Raising a lower bound with T1 and T2 operators, a few at a time: 4 electrons in 4 orbitals of nitrosamine with its N1–H5 bond stretched to 2.45 Å

Nitrosamine (H₂N₂O, SMILES NN=O, with its heavy atoms numbered from the left), with its N1–H5 bond stretched from 1.01 to 2.45 Å. Bond lengths in Å: N1–H4 1.02. We keep 4 electrons in 4 atom-centred combinations of RHF/6-31G* orbitals, and freeze the other 20. They are 1 = sp(N1→H5), 2 = s(H5), 3 = p(N1), 4 = s(H4).

Let a_p and b_p remove an up and a down electron from orbital p, and E_pq = a_p†a_q + b_p†b_q. Then H = Σ h_pq E_pq + ½ Σ (pq|rs) (E_pq E_rs − δ_qr E_ps) is defined by these rounded integrals, with h_pq = h_qp and (pq|rs) = (qp|rs) = (rs|pq). Any others are set to zero. That can drop small repulsion integrals, apart from their mean field, which we add to h. With that and the rounding, this H is only a model of the active space. Energies are in millihartree.
h11 = −2358, h22 = −1176, h33 = −2071, h44 = −1532, h12 = −41, h13 = −170, h14 = −307, h23 = 21, h24 = −19, h34 = −358
(11|11) = 806, (11|22) = 256, (11|33) = 694, (11|44) = 421, (22|22) = 607, (22|33) = 231, (22|44) = 174, (33|33) = 821, (33|44) = 475, (44|44) = 774
(12|12) = 3, (13|13) = 106, (14|14) = 8, (23|23) = 4, (34|34) = 20
(11|12) = −19, (11|13) = 22, (11|14) = 11, (11|23) = 3, (11|24) = 2, (11|34) = −21, (22|12) = −10, (22|13) = −23, (22|14) = 8, (22|23) = 6, (22|34) = −7, (33|12) = −9, (33|13) = 83, (33|14) = 11, (33|23) = 17, (33|34) = −8, (44|12) = −4, (44|13) = 81, (44|14) = −19, (44|23) = 6, (44|24) = −13, (44|34) = 46
(12|13) = −4, (12|23) = −2, (13|14) = −10, (13|23) = 6, (13|24) = −2, (13|34) = 21, (24|34) = −2

E₀ is the lowest energy of this finite-basis H for N↑ = 2 up and N↓ = 2 down electrons. Write u_p = a_p†a_p and d_p = b_p†b_p for the occupations. ⟨H⟩ is linear in the moments, the expectation values of normal-ordered products, which make up the reduced density matrices (RDMs). As H is real, we can take the state to be real, so that a product and its adjoint have the same moment. We also average every state over exchanging up and down, so that ⟨d1⟩ = ⟨u1⟩ and so on. Minimizing ⟨H⟩ over all values of the moments that meet a chosen set of necessary conditions is a semidefinite program, and gives a lower bound (the variational 2-RDM method, or bootstrap).

The N-representability conditions that we impose are:
- Sum rules: ⟨(N↑ − 2)X⟩ = ⟨(N↓ − 2)X⟩ = 0, where X is 1, a_p†a_q or b_p†b_q.
- The square O†O has ⟨O†O⟩ ≥ 0 for every real combination O of the operators in a chosen basis, so that their moment matrix ⟨A†B⟩ is positive semidefinite. It has a block for each way of changing N↑ and N↓, up to exchanging them: a†a (with b†b and 1), a†b, aa, ba, a†a†, a†b†, a and a†. Complete blocks give the P (pair), Q (hole pair) and G (particle–hole) conditions.

For a cubic operator O, the three-body terms cancel in the anticommutator {O†, O} = O†O + OO†, which we take as its square. So ⟨{O†, O}⟩ ≥ 0 is one more condition on the same moments (Erdahl). Cubic operators in the basis get blocks of their own, with entries ⟨{A†, B}⟩. The blocks are a†aa (with b†ba) and b†aa, which if complete give the T2 condition, and aaa and baa, which give T1.

This H is small enough to diagonalize, so we do that first. To make a trial state, we take the main kets of the exact lowest state, and optimize and round their amplitudes. This trial state, which we don't normalize, gives an upper bound. In its kets, pq creates the singlet pair a_p†b_q† + a_q†b_p†, and pp creates a_p†b_p†.
ψ = 500|11 23⟩ − 489|12 34⟩ − 401|12 33⟩ + 365|11 24⟩ − 335|11 33⟩ − 274|11 34⟩ − 243|12 44⟩ − 200|13 24⟩ − 159|24 33⟩ − 151|14 33⟩ + 146|23 44⟩ − 141|11 44⟩ − 98|13 22⟩ + 96|13 44⟩ − 88|14 22⟩ − 85|11 22⟩ − 83|22 34⟩ − 82|22 33⟩ − 57|22 44⟩ − 52|33 44⟩
Its energy is U ≈ −5915.262, and its correlation energy, counted from the determinant of its most occupied natural orbitals, is 96. The orbitals hold 1.38, 0.88, 1.04 and 0.69 electrons, each rounded separately. By the gap we mean U minus the lower bound, and by a gain or loss a rise or fall of the lower bound. We also use E₀ to judge our progress and decide when to stop.

We start with every linear and quadratic operator in the basis. The bound is then −5916.109.

At each step we look for single operators or small groups that would rule out the current minimizer, and shortlist them, mainly by cheap estimates that use ψ. We try each candidate by solving again, and keep the one that raises the bound most per operator. Those that we show or work through are picked afterwards: the winner, and a sample that favours large gains and violations. Choices are made before rounding, and ties or very near ties are broken arbitrarily. Gains, losses and computed bounds follow from the rounded gaps, so a very small gain or loss shows as zero. Moments, matrix entries, weights and other diagnostics are each rounded from unrounded values, so they can disagree in the last digits, or show as zero when small. Numbers are computed in floating point unless they are called proved. Proved bounds are rounded outwards, and the windows between them come from the printed numbers, as do percentages. By the minimizer we mean the optimal moments, taken near their analytic centre if they aren't unique.

The dual solution is a certificate: it writes ⟨H⟩ as the bound plus nonnegative terms, such as weighted squares. A term's slack is its value in ψ, so the slacks add up to the gap and show where the bound, or ψ, falls short. In a tight certificate, an operator's square can therefore have a large weight only if the operator nearly annihilates ψ. A certificate's split into squares isn't unique, so squares that we quote in different places can come from different splits. If a square averages to −v at the minimizer, forcing it up to zero should raise the bound by about kv²/2, where k is its stiffness. A new operator often gains more than that, since it allows other squares too. One extra solve gives the stiffness of every square: 1/k = gᵀ(∇²Φ)⁻¹g, where g is the gradient of that average with respect to the independent moments, and Φ = −μ Σ log det is the interior-point solver's barrier, summed over the blocks and scalar inequalities, at the central path's point with μ = gap/200.

Step 1. The gap is 0.847. We try 10 candidates, and show 5.
Slack in each block or other part of the certificate, leaving out any that rounds to zero: a†a 0.50, a†b 0.05, ba 0.14, a†b† 0.16.
(a) The minimizer has ⟨u2a1†a3⟩ = 0.1490 (0.1482 in ψ; coefficient −84 in ⟨H⟩, counting every term with this moment) and ⟨d1a1†a2⟩ = 0.1926 (0.1898 in ψ; coefficient −76 in ⟨H⟩). For A = b2a2a1, B = b2a3a2 and C = b1a2a1,
⟨{A†, A}⟩ = 1 − ⟨u1⟩ − 2⟨u2⟩ + ⟨u1u2⟩ + ⟨u1d2⟩ + ⟨u2d2⟩ = 0.02508
⟨{A†, B}⟩ = ⟨a1†a3⟩ − ⟨u2a1†a3⟩ − ⟨d2a1†a3⟩ = −0.03518, ⟨{B†, B}⟩ = 1 − 2⟨u2⟩ − ⟨u3⟩ + ⟨u2u3⟩ + ⟨u2d2⟩ + ⟨u2d3⟩ = 0.0532
⟨{A†, C}⟩ = −⟨a1†a2⟩ + ⟨d1a1†a2⟩ + ⟨d2a1†a2⟩ = 0.0206, ⟨{B†, C}⟩ = −⟨a1†b1†b3a2⟩ = −0.0008, ⟨{C†, C}⟩ = 1 − 2⟨u1⟩ − ⟨u2⟩ + ⟨u1u2⟩ + ⟨u1d1⟩ + ⟨u1d2⟩ = 0.180
So O = A + 0.66B − 0.1C has ⟨{O†, O}⟩ = −0.00040, against 0.00049 in ψ.
Adding b1a2a1, b2a2a1 and b2a3a2 would give the enlarged matrix the lowest eigenvalue −0.00028, whose eigenvector's square has stiffness 900000, which suggests a gain of 0.035. They gain 0.036, though none of them helps alone.
(b) The minimizer has ⟨u4a1†a3⟩ = −0.0886 (−0.0879 in ψ; coefficient 324 in ⟨H⟩) and ⟨d3a1†a2⟩ = 0.1466 (0.1489 in ψ; coefficient −36 in ⟨H⟩). For A = b2†a4a3, B = b2†a4a1, C = b1†a4a3 and D = b4†a3a1,
⟨{A†, A}⟩ = ⟨u2⟩ − ⟨u2d3⟩ − ⟨u2d4⟩ + ⟨u3u4⟩ = 0.02508
⟨{A†, B}⟩ = ⟨u4a1†a3⟩ − ⟨d2a1†a3⟩ = −0.03518, ⟨{B†, B}⟩ = ⟨u2⟩ + ⟨u1u4⟩ − ⟨u1d2⟩ − ⟨u2d4⟩ = 0.0532
⟨{A†, C}⟩ = ⟨a1†a2⟩ − ⟨d3a1†a2⟩ − ⟨d4a1†a2⟩ = 0.0206, ⟨{B†, C}⟩ = −⟨a1†b1†b3a2⟩ = −0.0008, ⟨{C†, C}⟩ = ⟨u1⟩ − ⟨u1d3⟩ − ⟨u1d4⟩ + ⟨u3u4⟩ = 0.180
⟨{A†, D}⟩ = ⟨a1†b2†b4a4⟩ = −0.0156, ⟨{B†, D}⟩ = −⟨a2†b3†b4a4⟩ = 0.018, ⟨{C†, D}⟩ = ⟨a1†b1†b4a4⟩ = 0.067, ⟨{D†, D}⟩ = ⟨u4⟩ + ⟨u1u3⟩ − ⟨u1d4⟩ − ⟨u3d4⟩ = 0.25
So O = A + 0.6B − 0.13C + 0.05D has ⟨{O†, O}⟩ = −0.00090, against 0.00034 in ψ.
Adding b1†a4a3, b2†a4a1, b2†a4a3 and b4†a3a1 would give eigenvalue −0.00067 and stiffness 860000, so we expect 0.19. They gain 0.207.
Gains from other candidates: b1†a4a1, b1†a4a3, b2†a4a3 and b4†a2a1 → 0.000; b1†a4a3, b2†a4a1 and b2†a4a3 → 0.036; b1a2a1, b2a2a1, b2a3a2 and b4a4a2 → 0.207.
We keep b1†a4a3, b2†a4a1, b2†a4a3 and b4†a3a1. The new certificate has b4†a3a1 in the square of b2†a4a3 + 0.64 b2†a4a1 − 0.11 b1†a4a3 + 0.04 b4†a3a1, with weight 439.

Step 2. The gap is 0.640. We try 24 candidates, and show 7.
Terms with most slack, taking at most one from each block: the square of u4 + d4 + 0.62 u2 − 1.58 + … with weight 351 has 0.20; the square of b2†a4a3 + 0.64 b2†a4a1 − 0.11 b1†a4a3 + 0.04 b4†a3a1 with weight 439 has 0.07.
The minimizer has ⟨u4a1†a3⟩ = −0.0884 (−0.0879 in ψ; coefficient 324 in ⟨H⟩) and ⟨d2a1†a3⟩ = −0.05333 (−0.05361 in ψ; coefficient −92 in ⟨H⟩). For A = b2†a4a3, B = b2†a4a1, C = b1†a4a1 and D = b4†a3a1,
⟨{A†, A}⟩ = ⟨u2⟩ − ⟨u2d3⟩ − ⟨u2d4⟩ + ⟨u3u4⟩ = 0.025100
⟨{A†, B}⟩ = ⟨u4a1†a3⟩ − ⟨d2a1†a3⟩ = −0.035052, ⟨{B†, B}⟩ = ⟨u2⟩ + ⟨u1u4⟩ − ⟨u1d2⟩ − ⟨u2d4⟩ = 0.05318
⟨{A†, C}⟩ = −⟨a1†b2†b1a3⟩ = 0.00028, ⟨{B†, C}⟩ = ⟨a1†a2⟩ − ⟨d1a1†a2⟩ − ⟨d4a1†a2⟩ = −0.02391, ⟨{C†, C}⟩ = ⟨u1⟩ + ⟨u1u4⟩ − ⟨u1d1⟩ − ⟨u1d4⟩ = 0.1666
⟨{A†, D}⟩ = ⟨a1†b2†b4a4⟩ = −0.01445, ⟨{B†, D}⟩ = −⟨a2†b3†b4a4⟩ = 0.01860, ⟨{C†, D}⟩ = −⟨a1†b3†b4a4⟩ = −0.0895, ⟨{D†, D}⟩ = ⟨u4⟩ + ⟨u1u3⟩ − ⟨u1d4⟩ − ⟨u3d4⟩ = 0.247
So O = A + 0.7B + 0.13C + 0.05D has ⟨{O†, O}⟩ = −0.000067, against 0.00011 in ψ.
Adding b1†a4a1 would give eigenvalue −0.000053 and stiffness 5200000, so we expect 0.007. It gains 0.016.
Other candidates:
add | lowest eigenvector of the enlarged matrix | eigenvalue −v | eigenvector's square in ψ | k | kv²/2 | gain
b2†a3a1, b3†a3a1, b4†a4a3 | 0.6 b4†a4a3 − 0.5 b3†a3a1 + 0.4 b2†a4a1 − 0.3 b2†a4a3 + … | −0.00052 | 0.00022 | 110000 | 0.015 | 0.034
b4†a3a2 | 0.8 b2†a4a3 + 0.5 b2†a4a1 − 0.1 b1†a4a3 − 0.03 b4†a3a2 + … | −0.000070 | 0.000057 | 16000000 | 0.039 | 0.039
b2†a3a2 | 0.9 b2†a4a3 + 0.3 b2†a4a1 + 0.1 b2†a3a2 − 0.06 b1†a4a3 + … | −0.00018 | 0.000044 | 1200000 | 0.019 | 0.039
b2†a3a2, b2†a4a2, b3†a4a1 | 0.9 b2†a4a3 − 0.3 b3†a4a1 + 0.2 b2†a3a2 + 0.2 b2†a4a2 + … | −0.00038 | 0.000095 | 200000 | 0.014 | 0.059
b3†a3a1 | 0.9 b2†a4a3 + 0.5 b2†a4a1 − 0.1 b1†a4a3 + 0.022 b3†a3a1 + … | −0.000039 | 0.000046 | 7500000 | 0.006 | 0.012
b3†a4a1 | 0.8 b2†a4a3 + 0.6 b2†a4a1 − 0.08 b1†a4a3 − 0.03 b3†a4a1 + … | −0.000074 | 0.000051 | 6900000 | 0.019 | 0.034
We keep b4†a3a2, which takes two electrons from s(H5) and p(N1) and puts one into s(H4).

Step 3. The gap is 0.601. We try 23 candidates, and show 7.
Slack by part: a†a 0.39, a†b 0.07, ba 0.03, a†b† 0.07, b†aa 0.04.
Gains from some candidates: b1†a4a1, b3†a3a1, b3†a4a2, b4†a2a1 and b4†a4a2 → 0.091; b1†a4a1, b3†a3a1, b3†a4a2 and b4†a4a2 → 0.069; b1†a4a1, b3†a4a2 and b4†a4a2 → 0.046; b1†a4a2, b2†a3a2, b3†a3a2 and b3†a4a3 → 0.070; b1†a4a2, b3†a3a2 and b3†a4a3 → 0.023; b3†a4a1 → 0.010; b3a3a1, b3a4a1, b2a3a2, b3a4a2 and b4a4a3 → 0.007.
A larger group can help where its members can't. So when progress is slow, we may also add many of a block's operators at once, and repeatedly drop those that the certificate needs least. Of the groups along the way that are small enough for one step (never over 14) and keep over 15% of the gain that the pruning starts with, we take the one that gains most per operator. Blocks that are hardly violated or lack fewer than four operators are left out. A dash means that the operators added gain too little to be worth pruning, or that pruning left no such group. In block a†aa the pruning starts from only 64 of the missing operators.
block | lowest eigenvalue if complete | missing operators | gain from all | group left by pruning | its gain | per operator
a†aa | −0.0024 | 88 | 0.599 | – | – | –
b†aa | −0.0015 | 19 | 0.546 | b1†a3a1, b1†a4a1, b1†a4a2, b3†a2a1, b3†a4a2, b4†a2a1 | 0.317 | 0.053
baa | −0.0015 | 24 | 0.546 | b2a2a1, b3a2a1, b1a3a1, b3a3a1, b4a3a1, b2a4a1, b4a4a1, b1a3a2, b2a3a2, b4a3a2, b2a4a2, b4a4a2, b3a4a3, b4a4a3 | 0.404 | 0.029
We keep b1†a3a1, b1†a4a1, b1†a4a2, b3†a2a1, b3†a4a2 and b4†a2a1.

Step 4. The gap is 0.284. We try 20 candidates.
Terms with most slack: the square of u4 + d4 + 0.47 a3†a4 − 1.31 + … with weight 334 has 0.12; the square of b3a3 + 0.67 b4a4 − 0.57 b4a3 − 0.57 b3a4 + … with weight 38 has 0.027; the square of a1†b4 − 0.98 a1†b3 + 0.84 a1†b2 − 0.67 a1†b1 + … with weight 35 has 0.025.
As a check, we then solve for each operator not yet in block b†aa, with these gains: b1†a2a1 → 0.025; b1†a3a2 → 0.015; b2†a2a1 → 0.011; b2†a3a1 → 0.003; b2†a3a2 → 0.021; b2†a4a2 → 0.033; b3†a3a1 → 0.024; b3†a4a1 → 0.020; b3†a3a2 → 0.014; b3†a4a3 → 0.069; b4†a4a1 → 0.034; b4†a4a2 → 0.023; b4†a4a3 → 0.028.
The best of these is also the best of our candidates. We keep b3†a4a3, which takes two electrons from p(N1) and s(H4) and puts one into p(N1). The new certificate has b3†a4a3 in the square of b4†a2a1 + 0.91 b3†a2a1 + 0.81 b1†a4a3 − 0.57 b3†a4a3 + …, with weight 72, and its cross terms with b3†a4a3 supply 66 of the coefficient 332 of ⟨d3a1†a3⟩ in ⟨H⟩.

Step 5. The gap is 0.215. We try 14 candidates, and show 5.
Slack by part: a†a 0.112, a†b 0.038, aa 0.002, ba 0.035, a†a† 0.002, a†b† 0.015, b†aa 0.011.
add | eigenvector | −v | in ψ | k | kv²/2 | gain
b2†a2a1 | 0.5 b2†a4a1 + 0.4 b1†a3a1 + 0.4 b1†a4a1 − 0.3 b2†a2a1 + … | −0.00016 | 0.000091 | 290000 | 0.004 | 0.008
b2†a3a1 | 0.6 b2†a4a1 − 0.4 b3†a4a2 − 0.4 b1†a4a3 + 0.1 b2†a3a1 + … | −0.000069 | 0.000053 | 990000 | 0.002 | 0.007
b3†a3a1 | 0.4 b4†a3a1 + 0.4 b2†a4a1 + 0.4 b1†a4a2 + 0.2 b3†a3a1 + … | −0.00013 | 0.000051 | 380000 | 0.003 | 0.007
b4†a4a2 | 0.6 b3†a4a2 + 0.5 b3†a2a1 − 0.4 b4†a4a2 + 0.4 b4†a3a2 + … | −0.00031 | 0.000033 | 280000 | 0.013 | 0.023
b4†a4a3 | 0.5 b4†a4a3 − 0.4 b3†a4a3 + 0.4 b4†a3a1 + 0.3 b2†a4a1 + … | −0.00023 | 0.000012 | 220000 | 0.006 | 0.011
We keep b4†a4a2, which takes two electrons from s(H5) and s(H4) and puts one into s(H4).

Step 6. The gap is 0.192. We try 14 candidates, and show 7.
Terms with most slack: the square of u4 + d4 + 0.58 u2 − 1.41 + … with weight 292 has 0.077; the square of a1†b2 − 0.79 a1†b3 − 0.74 a4†b4 + 0.64 a1†b4 + … with weight 48 has 0.019; the square of b4a3 − b3a4 + 0.7 b4a1 − 0.7 b1a4 + … with weight 37 has 0.017.
add | eigenvector | −v | in ψ | k | kv²/2 | gain
b1†a2a1 | 0.6 b1†a2a1 − 0.4 b4†a4a2 + 0.4 b1†a4a1 + 0.3 b1†a4a3 + … | −0.00013 | 0.000015 | 460000 | 0.004 | 0.008
b1†a2a1, b2†a3a1, b3†a3a1 | 0.5 b1†a2a1 + 0.5 b1†a4a1 − 0.3 b3†a4a3 + 0.3 b4†a3a1 + … | −0.00032 | 0.000022 | 340000 | 0.017 | 0.059
b1†a3a2 | 0.6 b2†a4a1 − 0.5 b3†a4a2 − 0.3 b1†a3a2 + 0.3 b1†a4a1 + … | −0.000062 | 0.000060 | 520000 | 0.001 | 0.003
b2†a2a1 | 0.4 b1†a3a1 + 0.4 b4†a3a2 + 0.4 b1†a4a2 − 0.3 b2†a2a1 + … | −0.00017 | 0.000053 | 470000 | 0.007 | 0.013
b2†a4a2 | 0.6 b3†a2a1 + 0.4 b4†a2a1 − 0.3 b1†a4a2 + 0.3 b2†a4a2 + … | −0.000076 | 0.0000078 | 450000 | 0.001 | 0.005
b4†a4a1 | 0.5 b3†a4a3 − 0.5 b4†a3a1 + 0.5 b4†a4a1 − 0.3 b1†a4a1 + … | −0.00033 | 0.000012 | 570000 | 0.031 | 0.047
b4†a4a3 | 0.6 b3†a4a3 − 0.5 b4†a4a3 − 0.4 b4†a3a1 − 0.4 b1†a4a1 + … | −0.00020 | 0.000012 | 620000 | 0.012 | 0.018
We keep b4†a4a1, which takes two electrons from sp(N1→H5) and s(H4) and puts one into s(H4).

Step 7. The gap is 0.145. We try 13 candidates, and show 9.
For A = b4†a4a1, B = b4†a4a3, C = b4†a3a1 and D = b4†a2a1,
⟨{A†, A}⟩ = ⟨u4⟩ + ⟨u1u4⟩ − ⟨u1d4⟩ − ⟨u4d4⟩ = 0.167116
⟨{A†, B}⟩ = ⟨u4a1†a3⟩ − ⟨d4a1†a3⟩ = −0.124940, ⟨{B†, B}⟩ = ⟨u4⟩ + ⟨u3u4⟩ − ⟨u3d4⟩ − ⟨u4d4⟩ = 0.109950
⟨{A†, C}⟩ = ⟨u1a3†a4⟩ − ⟨d4a3†a4⟩ = 0.119549, ⟨{B†, C}⟩ = −⟨u3a1†a4⟩ + ⟨d4a1†a4⟩ = −0.037471, ⟨{C†, C}⟩ = ⟨u4⟩ + ⟨u1u3⟩ − ⟨u1d4⟩ − ⟨u3d4⟩ = 0.24823
⟨{A†, D}⟩ = ⟨u1a2†a4⟩ − ⟨d4a2†a4⟩ = −0.1004, ⟨{B†, D}⟩ = ⟨a1†a2†a4a3⟩ = 0.0683, ⟨{C†, D}⟩ = ⟨u1a2†a3⟩ − ⟨d4a2†a3⟩ = −0.0862, ⟨{D†, D}⟩ = ⟨u4⟩ + ⟨u1u2⟩ − ⟨u1d4⟩ − ⟨u2d4⟩ = 0.123
So O = A + B − 0.32C + 0.03D has ⟨{O†, O}⟩ = −0.000085, against 0.000043 in ψ.
Adding b4†a4a3 would give eigenvalue −0.00012 and stiffness 1000000, so we expect 0.007. It gains 0.022.
Other candidates:
add | eigenvector | −v | in ψ | k | kv²/2 | gain
b1†a3a2 | 0.6 b3†a4a3 − 0.3 b1†a3a2 + 0.3 b2†a4a1 − 0.3 b4†a3a1 + … | −0.000091 | 0.000030 | 930000 | 0.004 | 0.008
b1†a3a2, b2†a3a1 | 0.6 b1†a3a2 + 0.4 b3†a2a1 + 0.4 b2†a3a1 − 0.3 b1†a4a3 + … | −0.00024 | 0.000015 | 710000 | 0.020 | 0.053
b1†a3a2, b2†a3a1, b3†a3a1 | 0.6 b1†a3a2 + 0.5 b2†a3a1 + 0.4 b3†a2a1 + 0.3 b3†a4a2 + … | −0.00028 | 0.000019 | 650000 | 0.025 | 0.066
b1†a3a2, b2†a3a1, b4†a4a3 | 0.6 b1†a3a2 − 0.4 b4†a4a3 + 0.4 b3†a2a1 + 0.4 b2†a3a1 + … | −0.00029 | 0.000018 | 640000 | 0.027 | 0.072
b2†a2a1 | 0.4 b1†a3a1 + 0.4 b1†a4a2 − 0.4 b1†a4a3 − 0.3 b2†a2a1 + … | −0.00012 | 0.000031 | 710000 | 0.005 | 0.010
b2†a3a2 | 0.5 b1†a4a3 − 0.5 b1†a3a1 − 0.4 b2†a3a2 + 0.3 b1†a4a1 + … | −0.000054 | 0.0000021 | 280000 | <0.001 | 0.001
b3†a4a1 | 0.5 b3†a4a1 − 0.4 b3†a4a2 + 0.4 b3†a4a3 − 0.3 b2†a4a3 + … | −0.00013 | 0.000011 | 1000000 | 0.008 | 0.016
b3†a3a2 | 0.5 b3†a2a1 + 0.5 b3†a3a2 + 0.4 b4†a2a1 + 0.3 b3†a4a3 + … | −0.000081 | 0.0000045 | 2000000 | 0.007 | 0.014
We keep b1†a3a2 and b2†a3a1. To see why b1†a3a2 and b1†a4a2 go together, note that (b1†a3a2)†|11 24⟩ = −(b1†a4a2)†|11 23⟩. These kets have amplitudes 365 and 500 in ψ, so they cancel in the adjoint of b1†a3a2 + 0.73 b1†a4a2. Its square averages to 0.045 in ψ, against 0.11 for b1†a3a2 alone. The new certificate has b1†a3a2 in the square of b3†a4a2 + 0.9 b1†a3a2 − 0.63 b4†a2a1 + 0.44 b1†a4a2 + …, with weight 121.

Step 8. The gap is 0.092. We try 9 candidates, and show 6.
Slack by part: a†a 0.042, a†b 0.026, aa 0.001, ba 0.004, a†a† 0.001, a†b† 0.010, b†aa 0.008.
Terms with most slack: the square of u4 + d4 + 0.67 a1†a4 − 1.52 + … with weight 185 has 0.036; the square of a1†b2 + 0.53 a4†b4 − 0.51 a3†b2 + 0.34 a2†b2 + … with weight 210 has 0.017.
add | eigenvector | −v | in ψ | k | kv²/2 | gain
b2†a2a1 | 0.5 b2†a2a1 − 0.4 b4†a4a1 + 0.4 b2†a3a1 + 0.3 b3†a4a2 + … | −0.00020 | 0.000003 | 300000 | 0.006 | 0.013
b2†a3a2 | 0.6 b2†a3a2 − 0.5 b3†a4a3 + 0.4 b1†a3a1 + 0.3 b4†a3a1 + … | −0.00025 | 0.000009 | 120000 | 0.004 | 0.006
b2†a4a2 | 0.5 b3†a2a1 + 0.5 b2†a4a2 + 0.4 b1†a4a1 + 0.3 b3†a4a3 + … | −0.00014 | 0.000002 | 710000 | 0.007 | 0.010
b3†a3a1 | 0.5 b3†a2a1 + 0.4 b2†a3a1 − 0.4 b3†a3a1 − 0.3 b4†a4a1 + … | −0.00020 | 0.000007 | 480000 | 0.010 | 0.013
b3†a4a1 | 0.5 b3†a4a1 + 0.5 b3†a2a1 + 0.4 b3†a4a3 − 0.3 b4†a4a2 + … | −0.00014 | 0.000003 | 510000 | 0.005 | 0.009
b4†a4a3 | 0.6 b4†a4a3 − 0.3 b3†a4a3 + 0.3 b4†a4a1 + 0.3 b2†a4a3 + … | −0.00024 | 0.000009 | 460000 | 0.013 | 0.019
We keep b4†a4a3, which takes two electrons from p(N1) and s(H4) and puts one into s(H4).

Step 9. The gap is 0.073. We try 11 candidates, and show 7.
For A = b4a2a1, B = b2a4a1 and C = b1a4a2,
⟨{A†, A}⟩ = 1 − ⟨u1⟩ − ⟨u2⟩ − ⟨u4⟩ + ⟨u1u2⟩ + ⟨u1d4⟩ + ⟨u2d4⟩ = 0.11020
⟨{A†, B}⟩ = ⟨a2†b4†b2a4⟩ = 0.017308, ⟨{B†, B}⟩ = 1 − ⟨u1⟩ − ⟨u2⟩ − ⟨u4⟩ + ⟨u1u4⟩ + ⟨u1d2⟩ + ⟨u2d4⟩ = 0.22339
⟨{A†, C}⟩ = −⟨a1†b4†b1a4⟩ = −0.092887, ⟨{B†, C}⟩ = ⟨a1†b2†b1a2⟩ = 0.206089, ⟨{C†, C}⟩ = 1 − ⟨u1⟩ − ⟨u2⟩ − ⟨u4⟩ + ⟨u1d2⟩ + ⟨u1d4⟩ + ⟨u2u4⟩ = 0.29885
So O = A − B + C has ⟨{O†, O}⟩ = −0.00013, against 0 in ψ.
Adding b4a2a1, b2a4a1 and b1a4a2 would give eigenvalue −0.000045 and stiffness 250000, so we expect less than 0.001. They gain 0.001.
Other candidates:
add | eigenvector | −v | in ψ | k | kv²/2 | gain
b1†a2a1 | 0.7 b1†a2a1 − 0.5 b4†a4a2 + 0.3 b1†a4a1 + 0.2 b3†a2a1 + … | −0.000028 | 0.0000033 | 1400000 | 0.001 | 0.003
b2†a2a1 | 0.4 b3†a2a1 + 0.4 b4†a4a1 + 0.4 b2†a2a1 + 0.4 b2†a3a1 + … | −0.000037 | 0.0000029 | 1400000 | 0.001 | 0.004
b2†a3a2 | 0.5 b4†a4a3 − 0.5 b2†a3a2 − 0.5 b1†a3a1 + 0.2 b3†a4a2 + … | −0.000068 | 0.0000011 | 460000 | 0.001 | 0.003
b2†a4a2 | 0.6 b1†a4a1 + 0.4 b2†a4a3 + 0.3 b2†a4a2 + 0.3 b3†a4a2 + … | −0.000058 | 0.0000027 | 720000 | 0.001 | 0.004
b3†a3a1 | 0.4 b3†a3a1 − 0.4 b4†a2a1 − 0.4 b3†a2a1 − 0.4 b2†a3a1 + … | −0.000065 | 0.0000043 | 1900000 | 0.004 | 0.010
b3†a3a2 | 0.7 b3†a2a1 + 0.4 b3†a3a2 + 0.4 b2†a4a3 + 0.3 b1†a3a2 + … | −0.000010 | 0.0000018 | 23000000 | 0.001 | 0.004
We keep b3†a3a1, which takes two electrons from sp(N1→H5) and p(N1) and puts one into p(N1).

Step 10. The gap is 0.063. We try 10 candidates, and show 7.
add | eigenvector | −v | in ψ | k | kv²/2 | gain
b1†a2a1 | 0.7 b1†a2a1 − 0.4 b4†a4a2 + 0.3 b1†a4a1 + 0.2 b3†a3a1 + … | −0.000019 | 0.0000023 | 4800000 | 0.001 | 0.002
b2†a2a1, b2†a3a2, b2†a4a2 | 0.5 b3†a4a3 + 0.4 b2†a3a2 + 0.4 b2†a4a2 − 0.4 b4†a4a3 + … | −0.00010 | 0.000001 | 120000 | 0.001 | 0.003
b2†a3a2, b2†a4a2 | 0.5 b3†a4a3 − 0.5 b4†a4a3 + 0.4 b1†a3a1 + 0.4 b2†a3a2 + … | −0.000081 | 0.0000008 | 160000 | 0.001 | 0.002
b2†a4a2 | 0.5 b3†a4a3 − 0.5 b4†a4a3 + 0.4 b2†a4a2 + 0.3 b1†a4a1 + … | −0.000045 | 0.0000009 | 340000 | <0.001 | 0.000
b3†a4a1 | 0.5 b1†a4a1 + 0.4 b3†a4a1 − 0.4 b2†a4a3 − 0.4 b3†a4a2 + … | −0.000020 | 0.0000026 | 8300000 | 0.002 | 0.002
b3†a3a2 | 0.6 b3†a3a2 + 0.5 b3†a2a1 + 0.3 b4†a2a1 − 0.3 b4†a4a3 + … | −0.000012 | 0.0000005 | 11000000 | 0.001 | 0.002
b4a3a1, b3a4a1, b1a4a3 | 0.6 b4a3a1 − 0.6 b3a4a1 + 0.6 b1a4a3 | −0.000013 | <0.0000001 | 5900000 | <0.001 | 0.000
We keep b1†a2a1, which takes two electrons from sp(N1→H5) and s(H5) and puts one into sp(N1→H5). Note that (b1†a2a1)†|13 24⟩ = (b4†a4a2)†|12 34⟩. These kets have amplitudes −200 and −489 in ψ, so they cancel in the adjoint of b1†a2a1 − 0.41 b4†a4a2. Its square averages to 0.018 in ψ, against 0.053 for b1†a2a1 alone. The new certificate has b1†a2a1 in the square of b1†a2a1 + 0.86 b4†a4a1 − 0.71 b4†a4a2 + 0.67 b3†a2a1 + …, with weight 119.

Step 11. The gap is 0.061. We try 10 candidates.
Terms with most slack: the square of u4 + d4 + 0.65 a1†a4 − 1.48 + … with weight 169 has 0.027; the square of a1†b2 − 0.4 a3†b2 + 0.32 a2†b2 + 0.3 a2†b3 + … with weight 236 has 0.008.
As a check, we then solve for each operator not yet in block b†aa, with these gains: b2†a2a1 → 0.002; b2†a3a2 → 0.002; b2†a4a2 → 0.001; b3†a4a1 → 0.002; b3†a3a2 → 0.002.
The best of these is also the best of our candidates. We keep b3†a3a2, which takes two electrons from s(H5) and p(N1) and puts one into p(N1). Note that b3†a2a1|11 24⟩ = b3†a3a2|12 34⟩. These kets have amplitudes 365 and −489 in ψ, so they cancel in b3†a2a1 + 0.75 b3†a3a2. Its square averages to 0.012 in ψ, against 0.082 for b3†a2a1 alone. The new certificate has b3†a3a2 in the square of b3†a2a1 + 0.75 b3†a3a2 + 0.48 b4†a2a1 + 0.42 b1†a4a3 + …, with weight 189.

Step 12. The gap is 0.059. We try 6 candidates.
add | eigenvector | −v | in ψ | k | kv²/2 | gain
b2†a2a1 | 0.7 b4†a4a1 + 0.3 b4†a4a3 + 0.3 b2†a2a1 − 0.3 b4†a4a2 + … | −0.0000052 | 0.0000009 | 2800000 | <0.001 | 0.001
b2†a2a1, b2†a3a2, b2†a4a2 | 0.5 b2†a3a2 + 0.4 b1†a3a1 + 0.4 b2†a2a1 + 0.3 b2†a4a2 + … | −0.000046 | 0.0000003 | 270000 | <0.001 | 0.002
b2†a3a2 | 0.6 b1†a3a1 − 0.5 b4†a4a3 + 0.4 b2†a3a2 − 0.3 b1†a4a3 + … | −0.000023 | 0.0000010 | 1200000 | <0.001 | 0.001
b2†a4a2 | 0.7 b1†a4a1 + 0.4 b2†a4a2 + 0.3 b1†a4a3 + 0.3 b3†a3a1 + … | −0.000012 | 0.0000015 | 1400000 | <0.001 | 0.001
b3†a4a1 | 0.4 b3†a4a1 + 0.4 b1†a4a2 + 0.4 b4†a3a1 − 0.3 b2†a4a3 + … | −0.0000058 | 0.0000035 | 22000000 | <0.001 | 0.002
b4a2a1, b2a4a1, b1a4a2 | 0.6 b1a4a2 + 0.6 b4a2a1 − 0.6 b2a4a1 | −0.0000095 | <0.0000001 | 420000 | <0.001 | 0.000
We keep b3†a4a1, which takes two electrons from sp(N1→H5) and s(H4) and puts one into p(N1). Note that (b3†a4a3)†|11 23⟩ = (b3†a4a1)†|12 33⟩. These kets have amplitudes 500 and −401 in ψ, so they cancel in the adjoint of b3†a4a3 + 1.2 b3†a4a1. Its square averages to 0.034 in ψ, against 0.15 for b3†a4a3 alone. The new certificate has b3†a4a1 in the square of b3†a2a1 + 0.76 b4†a2a1 − 0.74 b3†a4a1 + 0.62 b4†a4a1 − 0.52 b3†a4a3 + …, with weight 123, and its cross terms with b3†a4a1 supply 114 of the coefficient 184 of ⟨d4a3†a4⟩ in ⟨H⟩.

Step 13. The gap is 0.057. We try 5 candidates.
add | eigenvector | −v | in ψ | k | kv²/2 | gain
b2†a2a1 | 0.6 b4†a4a1 − 0.3 b4†a3a1 + 0.3 b2†a2a1 − 0.3 b4†a4a2 + … | −0.0000090 | 0.0000017 | 650000 | <0.001 | 0.000
b2†a2a1, b2†a3a2, b2†a4a2 | 0.5 b2†a3a2 + 0.4 b1†a3a1 + 0.4 b2†a4a2 + 0.3 b2†a2a1 + … | −0.000056 | 0.0000002 | 220000 | <0.001 | 0.002
b2†a3a2 | 0.6 b1†a3a1 + 0.5 b2†a3a2 − 0.5 b4†a4a3 − 0.2 b1†a4a3 + … | −0.000030 | 0.0000007 | 1000000 | <0.001 | 0.001
b2†a4a2 | 0.6 b1†a4a1 + 0.4 b2†a4a2 + 0.3 b3†a3a1 + 0.3 b2†a4a3 + … | −0.000018 | 0.0000018 | 1700000 | <0.001 | 0.001
b4a2a1, b2a4a1, b1a4a2 | 0.6 b1a4a2 + 0.6 b4a2a1 − 0.6 b2a4a1 | −0.000011 | <0.0000001 | 410000 | <0.001 | 0.000
We keep b2†a3a2, which takes two electrons from s(H5) and p(N1) and puts one into s(H5).

Step 14. The gap is 0.056. We try 3 candidates.
Slack by part: a†a 0.030, a†b 0.011, ba 0.003, a†b† 0.006, b†aa 0.006.
add | eigenvector | −v | in ψ | k | kv²/2 | gain
b2†a4a2 | 0.5 b3†a4a3 + 0.4 b2†a4a2 − 0.4 b4†a3a1 − 0.3 b3†a3a2 + … | −0.0000061 | 0.0000025 | 1900000 | <0.001 | 0.001
b2†a2a1 | 0.6 b2†a2a1 + 0.6 b3†a3a1 + 0.4 b4†a4a1 − 0.2 b2†a4a3 + … | −0.000010 | 0.0000003 | 1500000 | <0.001 | 0.001
b4a3a2, b3a4a2, b2a4a3 | 0.6 b4a3a2 − 0.6 b3a4a2 + 0.6 b2a4a3 | −0.0000076 | <0.0000001 | 1400000 | <0.001 | 0.000
We keep b2†a4a2, which takes two electrons from s(H5) and s(H4) and puts one into s(H5).

At step 14 we also tried adding many operators at once and pruning them, but got no better small group. With 23 operators added, the bound is −5915.317 and the gap is 0.055. We stop here, because little is left to gain in this way.

To judge what completing one block would gain, we can add up kv²/2 over the negative eigenvectors that it would have at the last minimizer:
block | lowest eigenvalue | Σ kv²/2 | gain
a†aa | −0.00029 | 0.062 | 0.053
b†aa | −0.0000022 | <0.001 | 0.000
aaa | 0 | 0 | 0.000
baa | −0.0000022 | <0.001 | 0.000
Completing every cubic block would leave a gap of 0.002.

To see which of the first 13 choices still matter, we take each out of the final basis in turn:
operators | gain when added | loss if removed now
b1†a4a3, b2†a4a1, b2†a4a3, b4†a3a1 | 0.207 | 0.063
b4†a3a2 | 0.039 | 0.010
b1†a3a1, b1†a4a1, b1†a4a2, b3†a2a1, b3†a4a2, b4†a2a1 | 0.317 | 0.218
b3†a4a3 | 0.069 | 0.002
b4†a4a2 | 0.023 | 0.001
b4†a4a1 | 0.047 | 0.002
b1†a3a2, b2†a3a1 | 0.053 | 0.008
b4†a4a3 | 0.019 | 0.001
b3†a3a1 | 0.010 | 0.000
b1†a2a1 | 0.002 | 0.001
b3†a3a2 | 0.002 | 0.002
b3†a4a1 | 0.002 | 0.002
b2†a3a2 | 0.001 | 0.001

The sum-of-squares certificate for the conditions that we chose, rounded to rational numbers and verified in exact arithmetic, proves E₀ ≥ −5915.317. These are some of its main squares:
weight | operator | slack
392 | b2†a4a3 + 0.57 b2†a4a1 + 0.53 b3†a2a1 − 0.38 b4†a2a1 + … | 0.001
228 | b4†a2a1 + 0.57 b4†a4a1 + 0.55 b4†a4a3 − 0.51 b3†a4a3 + … | 0.001
187 | b3†a4a2 − 0.93 b2†a4a1 + 0.74 b4†a3a2 − 0.58 b4†a3a1 + … | 0.003
130 | b4†a4a1 − 0.77 b4†a3a1 + 0.7 b3†a4a3 − 0.67 b3†a2a1 + … | 0.001
110 | b4†a4a3 − 0.58 b3†a3a2 − 0.48 b3†a4a3 − 0.36 b1†a3a1 + … | 0.0002
34 | b1†a4a1 − 0.98 b1†a3a2 − 0.74 b2†a3a1 − 0.56 b4†a4a2 + … | 0.0004
Note that (b1†a3a2)†|11 34⟩ = (b1†a4a1)†|12 33⟩. These kets have amplitudes −274 and −401 in ψ, so they cancel in the adjoint of b1†a3a2 − 0.68 b1†a4a1. Its square averages to 0.050 in ψ, against 0.11 for b1†a3a2 alone.

With the trial state, we have proved −5915.317 ≤ E₀ ≤ −5915.261, a window of 0.056, or 0.058% of ψ's correlation energy. Our earlier diagonalization gave E₀ ≈ −5915.263, so the lower bound is off by 0.054 and the upper by 0.002.